Casimir inequalities for the spin-1 Heisenberg chain of linked three-pointed stars

Each cell n ∈ ℤ has spins aₙ, bₙ, cₙ and dₙ of length 1 (ħ = 1), and

H = Σₙ [2 (aₙ·bₙ + bₙ·cₙ + bₙ·dₙ) + 3 dₙ·aₙ₊₁].

Bound the ground-state energy per cell, e, in exact rationals by adding angular momenta.

Bounds and percentage ranges are rounded outwards (lower ends down, upper ends up). The gap and percentages come from the printed bounds.

Averaged over n, let x = ⟨aₙ·bₙ + bₙ·dₙ⟩/2, y = ⟨bₙ·cₙ⟩ and z = ⟨dₙ·aₙ₊₁⟩, so that e = 4x + 2y + 3z. A block here is two groups of spins, with one coupling inside each and one between them. The pairs in a group of total length A add up to [A(A + 1) − Σs(s + 1)]/2, and groups of lengths A ≥ B have a scalar product in [−B(A + 1), AB]. A block's lowest level, averaged over its images under the lattice's symmetries, is a linear inequality on the means, and a linear program combines these.

Single bonds give x ≥ −2, y ≥ −2 and z ≥ −2, so e ≥ −8 − 4 − 6 = −18.

Blocks of three spins:
- b₁·(a₁ + c₁) ≥ −1×(2 + 1), so x + y ≥ −3 (the last optimum had −4).
- a₂·(d₁ + b₂) ≥ −1×(2 + 1), so x + z ≥ −3 (was −4).
Then e = (x + y) + 3(x + z) + y ≥ −3 − 9 − 2 = −14. An optimal point is x = −1, y = −2, z = −2. Such blocks of four, five or six gain nothing in x, y and z alone.

All two-group blocks of up to six among seven consecutive spins (ordered a₁, b₁, c₁, d₁, a₂, …), with 16 unknowns, stay at −14.

From above, take products of blocks in which two groups at full length are coupled to their least total spin. The projection theorem gives the moments, and a bond between blocks has their product. Periods of 1 and 2 cells were searched.
- Single spins, repeated every two cells: point a₁, c₁, d₁, b₂ up and b₁, a₂, c₂, d₂ down. Then x = −1, y = −1 and z = −1, so e ≤ −9.
- Pairs, repeated every cell: couple b₁ with c₁ to a singlet, so that ⟨b₁·c₁⟩ = −2; likewise d₁ with a₂. Then x = 0, y = −2 and z = −2, so e ≤ −10.
- Up to five spins, repeated every cell: couple b₁ + a₂ (spin 2) with c₁ + d₁ (spin 2) to a singlet, so that, for example, ⟨b₁·c₁⟩ = −3/2. Then x = (0 − 3/2)/2 = −3/4, y = −3/2 and z = −3/2, so e ≤ −21/2 = −10.5.

Numerically, locally translation-invariant density matrices on 7 spins certify e ≥ −12.440 (0.4 s for the best cluster tried), and a matrix-product state of bond dimension 32 certifies e ≤ −12.257 (0.9 s). The gap between the rational bounds −14 and −21/2 is 3.50, about 29% of |e| ≈ 12.257. By the numerical bounds, the rational lower bound's own error is 44 to 50% of that gap.

The matrix-product state has x = −1.044, y = −1.569 and z = −1.648 (uncertified). Its excess over −14 is the sum of each inequality's slack times its multiplier:

inequality | slack | multiplier | product
x + y ≥ −3 | 0.387 | 1 | 0.387
x + z ≥ −3 | 0.308 | 3 | 0.924
y ≥ −2 | 0.431 | 1 | 0.431

These products, from the rounded means, add up to 1.742.